Ground-state conditions that use the Hamiltonian: two Be–C σ bonds and two empty orbitals of the molecule [CH3][Be][CH3] with its Be–C3 bond stretched to 2.85 Å

The molecule C₂H₆Be (SMILES [CH3][Be][CH3], with its heavy atoms numbered from the left), with its Be–C3 bond stretched from 1.72 to 2.85 Å. Its heavy atoms lie along y. Bond lengths in Å: C1–Be 1.73. We keep 4 electrons in 6 localized RHF/6-31G orbitals, and freeze the other 18. Filled in the mean field: 1 = σ(C1–Be), 2 = σ(Be–C3). Empty: 3 = px(Be), 4 = pz(Be), 5 = σ*(Be–C3), 6 = σ*(C1–Be).

H = Σ h_pq E_pq + ½ Σ (pq|rs)(E_pq E_rs − δ_qr E_ps), where E_pq = a_p†a_q + b_p†b_q, and a and b annihilate up and down electrons. Our bounds are for this finite model, defined by these rounded integrals, with h_pq = h_qp, (pq|rs) = (qp|rs) = (rs|pq) and all others zero. All energies are in millihartree.
h11 = −1508, h22 = −1136, h33 = −989, h44 = −989, h55 = −966, h66 = −783, h12 = −3, h15 = 22, h16 = −29, h25 = −39, h26 = 10, h56 = 76
(11|11) = 584, (11|22) = 192, (11|33) = 328, (11|44) = 328, (11|55) = 229, (11|66) = 492, (22|22) = 432, (22|33) = 254, (22|44) = 254, (22|55) = 403, (22|66) = 210, (33|33) = 368, (33|44) = 328, (33|55) = 289, (33|66) = 325, (44|44) = 368, (44|55) = 289, (44|66) = 325, (55|55) = 410, (55|66) = 244, (66|66) = 449
(12|12) = 3, (13|13) = 22, (14|14) = 22, (15|15) = 8, (16|16) = 106, (23|23) = 19, (24|24) = 19, (25|25) = 127, (26|26) = 8, (34|34) = 20, (35|35) = 31, (36|36) = 32, (45|45) = 31, (46|46) = 32, (56|56) = 9
(11|12) = −12, (11|15) = −43, (11|16) = 79, (11|25) = 56, (11|26) = −23, (11|56) = −16, (22|12) = −3, (22|15) = 15, (22|16) = −25, (22|25) = −69, (22|26) = 25, (22|56) = 26, (33|12) = 8, (33|15) = 2, (33|16) = −39, (33|25) = 70, (33|26) = −1, (33|56) = 2, (44|12) = 8, (44|15) = 2, (44|16) = −39, (44|25) = 70, (44|26) = −1, (44|56) = 2, (55|15) = 13, (55|16) = −31, (55|25) = −37, (55|26) = 19, (55|56) = 26, (66|12) = −7, (66|15) = −28, (66|16) = 60, (66|25) = 57, (66|26) = −16, (66|56) = −11
(12|15) = 3, (12|16) = −12, (12|25) = 9, (13|23) = 13, (13|35) = 16, (13|36) = −25, (14|24) = 13, (14|45) = 16, (14|46) = −25, (15|16) = −16, (15|25) = −4, (15|26) = 3, (15|56) = 2, (16|25) = −11, (16|26) = −8, (16|56) = −11, (23|35) = 24, (23|36) = −14, (24|45) = 24, (24|46) = −14, (25|26) = 3, (26|56) = 7, (35|36) = −17, (45|46) = −17

We want to raise a lower bound on the energy E of the lowest singlet by using that it is an eigenstate, and not just any state. The variational 2-RDM (two-electron reduced density matrix) lower bound, or bootstrap, is a semidefinite program. Its unknowns are the one- and two-body moments (expectation values), and it minimizes ⟨H⟩ under conditions that the true state meets. The moments that it finds, the minimizer, need not be those of any state. They can be taken real, and averaged over spin rotations and the changes of orbitals' signs that leave H unchanged. They obey the sum rules ⟨N⟩ = 4, ⟨E_pq N⟩ = 4⟨E_pq⟩ and ⟨S²⟩ = 0, with ⟨b_p†a_q S₊⟩ = 0 since S₊ = Σ a_p†b_p annihilates a singlet. The usual conditions are ⟨O†O⟩ ≥ 0 for every O that removes two electrons (the P condition), adds two (Q) or moves one (G), and each splits into a singlet and a triplet block by the spin of O. We first tried the removal, attachment and spin-flip conditions below on top of P, Q and G, with thresholds just under the exact ones, but together they closed under 1% of the gap. So, to give them more to do, we start with P alone. At each step we try further conditions, going on to larger ones, up to a limit, if none gains much. We shortlist them by their results, and from that list keep the cheapest that gains at least nine tenths as much as the best.

For orbital 1, say, α1 = a1†a1, β1 = b1†b1, α1′ = 1 − α1, n1 = E11, m1 = 2 − n1, S1 is its spin, and z1, s1 and d1 project on zero, single and double occupation. A configuration lists the number of electrons in each orbital. The upper bound comes from a trial state, here the lowest singlet eigenvector, at −3556.599. Its main configurations, with their weights rounded down, are 220000 91.7%, 200020 6.6%, 020002 0.56%, 210010 0.14%, 112000 0.12%, 110200 0.12%. Numbers are computed in floating point unless they are called proved. Proved bounds are rounded outwards. Unproved energies and gains can be off by 1 in their last digit, as we round them so that they add up. Working uses the printed numbers, an expectation value given without working uses the unrounded moments, and a 0 may be a small number rounded.

If O takes the state into sectors whose energies are all at least E + Δ, then ⟨O†[H, O]⟩ ≥ Δ⟨O†O⟩. With O a combination of single annihilators (removal) or creators (attachment), this is a matrix condition on the two-body moments, as in the extended Koopmans theorem. For spin flips, O is a combination of the a_p†b_q, and we add the same inequality for O†, which cancels the three-body terms.

We need proved thresholds Δ. The trial state proves E ≤ −3556.599, and P, Q and G prove these bounds on the neighbouring sectors, all rounded outwards.
Removing an electron gives a doublet, at least −3225.293. So removal energies are at least −3225.293 − (−3556.599) ≥ 331.
Adding an electron gives a doublet, at least −3446.658. So attachment energies are at least −3446.658 − (−3556.599) ≥ 109.
Flipping a spin gives a triplet, at least −3457.650. So spin-flip energies are at least −3457.650 − (−3556.599) ≥ 98.

Step 1. P alone gives −4274.831, which leaves a gap of 718.232. We show a few of the moments, rounded, in units of 10⁻³. We mostly pick ones that differ a lot from the trial state's, or that a test below depends on.
moment | meaning | trial state | minimizer
m2 | holes in σ(Be–C3) | 144 | 255
z1 | σ(C1–Be) empty | 8 | −958
z2 | σ(Be–C3) empty | 69 | −744
m1m2 | holes in σ(C1–Be) times holes in σ(Be–C3) | 7 | 1711
S1·S2 | spin correlation of σ(C1–Be) and σ(Be–C3) | −3 | −1282
E52 | an electron from σ(Be–C3) to σ*(Be–C3) | 37 | −656
E61 | an electron from σ(C1–Be) to σ*(C1–Be) | −4 | 237
Against the trial state, the minimizer changes the terms of H that move no electrons by −559.74. Among the others, it saves most on moving an electron from σ(Be–C3) to σ*(Be–C3) (−167.62).

The largest Δ at which each condition holds in the trial state is 337 for removal, 143 for attachment and 102 for spin flips, and in the minimizer 627, 19 and −1. That leaves out the eigenvectors of the right-hand side's matrix with eigenvalues under 0.0001.

At each step we search separately for broken removal, attachment and spin-flip inequalities, and reserve up to two numbered tests for them in this step, and up to one in each later step, even if other kinds of test promise more. To find the other numbered tests, we scan thousands of simple inequalities at the minimizer, and pick a few that it breaks, favouring short ones with a large estimated gain.

(1) This tests the energy of adding an electron to px(Be), with O = a3†. We write out the commutator's largest terms, with the moments as plain numbers, and add the others last.
⟨O†[H, O]⟩ = ⟨134 + 116 E52 + 273.5 n5 − 244.5 m2 − 317 m1 − 53 E61 + 309 n6 + …⟩ = 134 + 116(−0.6561) + 273.5(0.2591) − 244.5(0.2547) − 317(0.0397) − 53(0.2368) + 309(0.0351) + 1.46 ≈ 53.65
⟨O†O⟩ = ⟨1 − ½ n3⟩ = 0.9999
With Δ = 109, ⟨O†[H, O]⟩ − Δ⟨O†O⟩ = 53.65 − 109(0.9999) ≈ −55.34, which is impossible. The trial state gives 34.11. Mixing in 55.34/89.45 ≈ 62% of the trial state would repair it, so alone it can close at most that much of the gap.

(2) This tests the energy of flipping a spin in σ(C1–Be), with O = a1†b1.
⟨[O†, [H, O]]⟩ = ⟨79 E61m1 + 8 S1·S2 − 43 E51m1 − 8 E51E12 − 25 E61m2 + (64/3) S1·S5 + 32 E61E12 + …⟩ = 79(0.2422) + 8(−1.2816) − 43(−0.166) − 8(−0.65) − 25(−0.1814) + (64/3)(−0.1822) + 32(0.0871) + 1.34 ≈ 25.99
⟨O†O + OO†⟩ = ⟨m1 − 2 z1⟩ = 1.9565
With Δ = 98, ⟨[O†, [H, O]]⟩ − Δ⟨O†O + OO†⟩ = 25.99 − 98(1.9565) ≈ −165.75, which is impossible. The trial state gives 2.01.

(3) An odd number of electrons in σ(Be–C3) and σ*(Be–C3) leaves a net spin. With Y = 2 m1 − m2 + n5 − 1 and T = S2 + S5, Y + 2Tz is odd, so its square is at least 1, and averaging over rotations gives 3Y² + 4T² ≥ 3.
⟨Y²⟩ = ⟨1 + 3 m2 − n5 + 8 z1 + 2 z2 + 2 d5 − 4 m1m2 + 4 m1n5 − 2 m2n5⟩ = 1000 + 3(255) − 259 + 8(−958) + 2(−744) + 2(3) − 4(1711) + 4(−221) − 2(491) = −16350
⟨T²⟩ = ⟨¾ s2 + ¾ s5 + 2 S2·S5⟩ = ¾(1743) + ¾(253) + 2(−5) = 1487
⟨3Y² + 4T² − 3⟩ = 3(−16350) + 4(1487) − 3000 = −46102, which is impossible. The trial state gives 246.

Erdahl's T2 condition is ⟨O†O + OO†⟩ ≥ 0 for any sum O of products of a creator followed by two annihilators. The three-body terms cancel. T2′ extends T2 by letting each of its two squares add its own single annihilators, on any of the same orbitals, to O. Three sets in braces give the orbitals for each of O's three factors.
A condition's cost is its number of Lagrange multipliers: one for an equation or inequality, and r(r + 1)/2 for each spin block with r rows, which makes 2034 for P, Q and G. Its least eigenvalue is that of its matrix at the current minimizer, in the moments' units, with a row for each distinct product of operators. Its gain is the rise in the bound when we add it and solve again.
To search for good orbitals for a type of condition, we estimate the gains of many choices, solve with up to three of the most promising, and list the best. Other candidates may just take the orbitals of a numbered test. In all we solve with 13 conditions, and list 11.
condition | cost | least eigenvalue | gain
(1) alone | 1 | – | 56.289
(2) alone | 1 | – | 301.499
attachment energies ≥ 109 | 21 | – | 79.582
removal energies ≥ 331 | 21 | – | 0.000
(3) for every choice of orbitals | 60 | – | 536.979
triplet Q | 120 | 0.05 | 0.000
T2′ on {1}†{2}{1,2,5,6} | 126 | −1925 | 687.059
singlet Q | 231 | −999 | 705.055
triplet G | 666 | −1000 | 691.832
spin-flip energies ≥ 98 | 666 | – | 657.957
singlet G | 666 | −1999 | 713.299
We keep T2′ on {1}†{2}{1,2,5,6}, and the gap falls to 31.173.

Step 2.
moment | meaning | trial state | minimizer
m2 | holes in σ(Be–C3) | 144 | 271
n5 | electrons in σ*(Be–C3) | 140 | 235
E52 | an electron from σ(Be–C3) to σ*(Be–C3) | 37 | −86
E61 | an electron from σ(C1–Be) to σ*(C1–Be) | −4 | 38
E61m1 | an electron from σ(C1–Be) to σ*(C1–Be), times holes in σ(C1–Be) | 1 | 80

(4) This tests the energy of flipping a spin in σ(Be–C3) and σ*(Be–C3), with O = a2†b5 + a5†b2 − a5†b5.
⟨[O†, [H, O]]⟩ = ⟨422 − 241 n5 + 68 E52² − 113 m2 − 196 z2 − 34 m2n5 − 416 E52m2 + …⟩ = 422 − 241(0.2352) + 68(−0.5998) − 113(0.2713) − 196(0.1054) − 34(0.4467) − 416(−0.0288) + 5.86 ≈ 275.87
⟨O†O + OO†⟩ = ⟨2 − m2 − 2 d5 + m2n5 + (4/3) S2·S5 − 2 E52 + 4 E52n5 − 2 E52²⟩ = 3.4116
With Δ = 98, ⟨[O†, [H, O]]⟩ − Δ⟨O†O + OO†⟩ = 275.87 − 98(3.4116) ≈ −58.47, which is impossible. The trial state gives 52.78. So alone it can close at most 58.47/111.25 ≈ 53% of the gap.

(5) This tests the amplitude for moving an electron from σ(C1–Be) to σ*(C1–Be) with the T2′ operators u = b6†b1a6 and v = α1′a6, writing (u,v) for ⟨u†v + vu†⟩.
(u,u) = ⟨β1α6β6′ + β1′α6′β6⟩ = ⟨½ n6 − d6 − ⅔ S1·S6⟩ = ½(53) − 25 − ⅔(0) = 1.5
(v,v) = ⟨α1′α6 + α1′α6′⟩ = ⟨½ m1⟩ = ½(60) = 30
(u,v) = ⟨b6†b1α1′⟩ = ⟨½ E61m1⟩ = ½(80) = 40
For O = 2u − v, (O,O) = 4(1.5) + 30 − 4(40) = −124, which is impossible. The trial state gives 13.

The stability condition is ⟨[O†, [H, O]]⟩ ≥ 0 for every combination O of the E_pq, which keeps N and S and so can't lower the energy.
We solve with 14 conditions, and list 12.
condition | cost | least eigenvalue | gain
(5) alone | 1 | – | 5.009
(4) alone | 1 | – | 0.671
(5) with any coefficients | 3 | −27 | 5.058
removal energies ≥ 331 | 21 | – | 1.371
attachment energies ≥ 109 | 21 | – | 0.000
T2′ on {1,6}†{1}{6} | 39 | −27 | 7.896
triplet Q | 120 | 0 | 0.000
singlet Q | 231 | −84 | 19.101
stability condition | 666 | – | 0.000
triplet G | 666 | −37 | 19.058
singlet G | 666 | −127 | 27.023
spin-flip energies ≥ 98 | 666 | – | 3.913
The last addition has raised the gain of removal energies ≥ 331 from 0.000 to 1.371. We keep singlet G, and the gap falls to 4.150.

Step 3. The unit is now 10⁻⁴.
moment | meaning | trial state | minimizer
d6 | σ*(C1–Be) doubly occupied | 64 | 95
z2 | σ(Be–C3) empty | 690 | 641
m1m2 | holes in σ(C1–Be) times holes in σ(Be–C3) | 71 | 507
m1n5 | holes in σ(C1–Be) times electrons in σ*(Be–C3) | 62 | 347
E61² | a pair from σ(C1–Be) to σ*(C1–Be) | −1549 | −1897
With K = n3 + n4 + n5 + n6 electrons excited, ⟨K(K − 1)⟩/⟨K⟩ would be 1 for double excitations alone. It is 1.02 in the trial state and 1.39 in the minimizer, whose excitations come in larger bunches.

(6) This tests the energy of flipping a spin in σ(Be–C3), px(Be) and pz(Be), with O = a2†b2 − a3†b3 − a4†b4.
⟨[O†, [H, O]]⟩ = ⟨(1016/3) S2·S5 − 69 E52m2 − 13 E31E32 − 13 E41E42 + 37 E52n5 + 11 E61E52 − 57 E52n6 + …⟩ = (1016/3)(−0.0039) − 69(−0.0187) − 13(−0.0627) − 13(−0.0627) + 37(−0.0132) + 11(0.029) − 57(−0.0051) + 0.77 ≈ 2.49
⟨O†O + OO†⟩ = ⟨m2 + n3 + n4 − 2 z2 − 2 d3 − 2 d4 − (8/3) S2·S3 − (8/3) S2·S4 + (8/3) S3·S4⟩ = 0.028
With Δ = 98, ⟨[O†, [H, O]]⟩ − Δ⟨O†O + OO†⟩ = 2.49 − 98(0.028) ≈ −0.25, which is impossible. The trial state gives 1.89. So alone it can close at most 0.25/2.14 ≈ 12% of the gap.

(7) W = 2 S1·S6 − S3·S6 vanishes unless σ*(C1–Be) has an unpaired electron. If only orbital 1 has one too, W ≥ −3/2, and if only 3 has, W ≥ −¼. If both have, W is ¼ in the quartet and −¼ ± ½√7 in the doublets. So, rounding down, W ≥ −(13/8) s6.
⟨(13/8) s6 + 2 S1·S6 − S3·S6⟩ = (13/8)(4) + 2(−31) − 9 = −64.5, which is impossible. The trial state gives 47. So alone it can close at most 64.5/111.5 ≈ 58% of the gap.

We can ask that a few orbitals have a positive reduced density matrix, with only the electron numbers and spins that the other orbitals can complete. Its higher moments are new unknowns, shared with any other condition on those orbitals. A density matrix has a row for each allowed state. Higher moments are chosen to make the least eigenvalue as large as possible, even where kept conditions share them.
We solve with 11 conditions, and list 10.
condition | cost | least eigenvalue | gain
(7) alone | 1 | – | 0.265
(6) alone | 1 | – | 0.003
attachment energies ≥ 109 | 21 | – | 0.000
removal energies ≥ 331 | 21 | – | 0.000
density matrix of {1,3,6} | 91 | −4.3 | 0.989
triplet Q | 120 | 3.5 | 0.000
T2′ on {2,6}†{1}{1,2,6} | 146 | −49 | 1.046
singlet Q | 231 | −160 | 1.544
spin-flip energies ≥ 98 | 666 | – | 0.047
triplet G | 666 | −119 | 2.556
The last addition has cut the gain of removal energies ≥ 331 from 1.371 to 0.000. We keep triplet G, and the gap falls to 1.594.

Step 4.
moment | meaning | trial state | minimizer
d3 | px(Be) doubly occupied | 21 | 34
m1m2 | holes in σ(C1–Be) times holes in σ(Be–C3) | 71 | 265
m2n6 | holes in σ(Be–C3) times electrons in σ*(C1–Be) | 54 | 153
S2·S3 | spin correlation of σ(Be–C3) and px(Be) | 0 | −8
E31² | a pair from σ(C1–Be) to px(Be) | −366 | −651
Against the trial state, the minimizer changes the terms of H that move no electrons by +1.88. Among the others, it saves most on moving a pair from σ(C1–Be) to px(Be) (−0.63), then a pair from σ(C1–Be) to pz(Be) (−0.63), then an electron from σ(Be–C3) to σ*(Be–C3) (−0.62).
⟨K(K − 1)⟩/⟨K⟩ is 1.21, against 1.02 in the trial state.

(8) The spin of σ(Be–C3) can couple to px(Be) only while that holds one electron, and S2·S3 is −¾ in a singlet and ¼ in a triplet. So S2·S3 ≥ −¾ s3.
⟨¾ s3 + S2·S3⟩ = ¾(5) + (−8) = −4.25, which is impossible. The trial state gives 0.

(9) This tests the amplitude for moving an electron from σ(Be–C3) to σ*(C1–Be) with the T2 operators u = b2†a1a6 and v = b2†a1a2.
(u,u) = ⟨α1β2′α6 + α1′β2α6′⟩ = ⟨½ m1 − ¼ m1m2 − ¼ m1n6 + ¼ m2n6 + ⅓ S1·S2 + ⅓ S1·S6 + ⅓ S2·S6⟩ = ½(220) − ¼(265) − ¼(297) + ¼(153) + ⅓(−43) + ⅓(−1) + ⅓(−11) ≈ −10.6, which is already impossible
(v,v) = ⟨α1α2β2′ + α1′α2′β2⟩ = ⟨½ m2 − z2 + ⅔ S1·S2⟩ = ½(1491) − 690 + ⅔(−43) ≈ 26.8
(u,v) = ⟨−a6†a2α1′ + a6†a2β2′⟩ = ⟨½ E62m2 − ⅙ E62m1 − ⅙ E61E12⟩ = ½(35) − ⅙(−16) − ⅙(−1) ≈ 20.3
For O = 2u − v, (O,O) = 4(−10.6) + 26.8 − 4(20.3) ≈ −97, which is impossible. The trial state gives 47. So alone it can close at most 97/144 ≈ 67% of the gap.

Braces limit O to some orbitals. Doublet or quartet limits O to that spin.
We solve with 17 conditions, and list 12. From a long list like this one we also drop some at random, but never the best of all.
condition | cost | least eigenvalue | gain
(8) alone | 1 | – | 0.020
(9) alone | 1 | – | 0.239
T2 on {2}†{1}{2,6} | 13 | −20 | 0.240
attachment energies ≥ 109 | 21 | – | 0.000
removal energies ≥ 331 | 21 | – | 0.000
T2′ on {2}†{1}{6} | 37 | −11 | 0.070
density matrix of {1,2,6} | 91 | −3.8 | 0.329
triplet Q | 120 | 19 | 0.000
singlet Q | 231 | −75 | 0.332
density matrices of {1,2,6}, {2,3,4} and {2,5,6} | 273 | −3.8 | 0.518
quartet T2 on {1,2,5,6} | 300 | −76 | 1.269
spin-flip energies ≥ 98 | 666 | – | 0.000
We keep quartet T2 on {1,2,5,6}, and the gap falls to 0.325.

Step 5.
moment | meaning | trial state | minimizer
d3 | px(Be) doubly occupied | 21 | 23
n3 | electrons in px(Be) | 42 | 53
n4 | electrons in pz(Be) | 42 | 53
m1m2 | holes in σ(C1–Be) times holes in σ(Be–C3) | 71 | 108
E31² | a pair from σ(C1–Be) to px(Be) | −366 | −532

(10) This tests the energy of flipping a spin in px(Be) and pz(Be), with O = a3†b3 + a4†b4.
⟨[O†, [H, O]]⟩ = ⟨−32 E52n4 − 32 E52n3 − (52/3) E21n3 − (52/3) E21n4 − (104/3) E31E23 − (104/3) E41E24 + (152/3) S2·S4 + …⟩ = −32(−0.0017) − 32(−0.0017) − (52/3)(−0.0026) − (52/3)(−0.0026) − (104/3)(0.0011) − (104/3)(0.0011) + (152/3)(−0.0005) + (−0.09) ≈ 0.01
⟨O†O + OO†⟩ = ⟨n3 + n4 − 2 d3 − 2 d4 + (8/3) S3·S4⟩ = 0.0018
With Δ = 98, ⟨[O†, [H, O]]⟩ − Δ⟨O†O + OO†⟩ = 0.01 − 98(0.0018) ≈ −0.17, which is impossible. The trial state gives 0.

(11) This tests the amplitude for moving an electron from σ(Be–C3) to σ*(Be–C3) with the T2 operators u = b3†a2a3, v = b3†a3a5, w = b4†a2a4 and x = b4†a4a5.
(u,u) = ⟨α2α3β3′ + α2′α3′β3⟩ = ⟨½ n3 − d3 + ⅔ S2·S3⟩ = ½(53) − 23 + ⅔(−5) ≈ 0.2
(v,v) = ⟨α3β3′α5 + α3′β3α5′⟩ = ⟨½ n3 − d3 + ⅔ S3·S5⟩ = ½(53) − 23 + ⅔(−1) ≈ 2.8
(w,w) = ⟨α2α4β4′ + α2′α4′β4⟩ = ⟨½ n4 − d4 + ⅔ S2·S4⟩ = ½(53) − 23 + ⅔(−5) ≈ 0.2
(x,x) = ⟨α4β4′α5 + α4′β4α5′⟩ = ⟨½ n4 − d4 + ⅔ S4·S5⟩ = ½(53) − 23 + ⅔(−1) ≈ 2.8
(u,v) = ⟨−a5†a2α3 + a5†a2β3⟩ = ⟨⅙ E52n3 + ⅓ E32E53⟩ = ⅙(−17) + ⅓(3) ≈ −1.8
(u,w) = ⟨−a3†b4†b3a4⟩ = ⟨⅔ S3·S4⟩ = ⅔(2) ≈ 1.3
(u,x) = 0
(v,w) = 0
(v,x) = ⟨−a3†b4†b3a4⟩ = ⟨⅔ S3·S4⟩ = ⅔(2) ≈ 1.3
(w,x) = ⟨−a5†a2α4 + a5†a2β4⟩ = ⟨⅙ E52n4 + ⅓ E42E54⟩ = ⅙(−17) + ⅓(3) ≈ −1.8
For O = u + v − w − x, (O,O) = 0.2 + 2.8 + 0.2 + 2.8 + 2(−1.8) − 2(1.3) − 2(0) − 2(0) − 2(1.3) + 2(−1.8) = −6.4, which is impossible. The trial state gives 0.

We solve with 11 conditions, and list 10.
condition | cost | least eigenvalue | gain
(10) alone | 1 | – | 0.136
(11) alone | 1 | – | 0.017
attachment energies ≥ 109 | 21 | – | 0.000
removal energies ≥ 331 | 21 | – | 0.000
T2′ on {4}†{2,5}{4,5} | 97 | −0.87 | 0.000
triplet Q | 120 | 14 | 0.000
T2 on {3,4}†{2,5}{3,4} | 172 | −2.0 | 0.021
singlet Q | 231 | −14 | 0.223
density matrices of {1,2,6}, {2,3,4} and {2,5,6} | 273 | −0.11 | 0.017
spin-flip energies ≥ 98 | 666 | – | 0.136
The last addition has raised the gain of spin-flip energies ≥ 98 from 0.000 to 0.136. We keep singlet Q, and the gap falls to 0.102.

How much does the threshold matter? The least spin-flip energy, from the sectors' lowest eigenvalues, is 102.2. We impose the spin-flip condition with several thresholds, valid or not.
Δ | bound at the start | with our other additions
−2 | −4274.831 | −3556.701
98 | −3616.874 | −3556.675
107 | −3610.534 | −3554.482
152 | over 100 above the trial state | over 100 above the trial state
202 | over 100 above the trial state | over 100 above the trial state
From Δ = 107 on, a result lies above the trial state's −3556.599. So a threshold that is only guessed can give a false bound.

Our five additions cost 1989. Leaving out each addition in turn would lose 0.000, 0.090, 0.002, 1.160 and 0.223. So T2′ on {1}†{2}{1,2,5,6} could now be dropped. For comparison, P, Q and G leave 1.301 alone, or 0.006 with all of T2′.

For the conditions that we kept, the Lagrange multipliers write H as a constant plus terms with nonnegative expectation values (a sum-of-squares certificate, too long to print). Rounding them and the trial state, checking in exact arithmetic and rounding the result outwards proves −3556.702 ≤ E ≤ −3556.599.
Evaluating the certificate in the trial state shows where the remaining gap is, rounded so as to add up: 0.024 in P, 0.015 in singlet G, 0.006 in triplet G, 0.022 in quartet T2 on {1,2,5,6} and 0.035 in singlet Q. The other condition has under 0.001.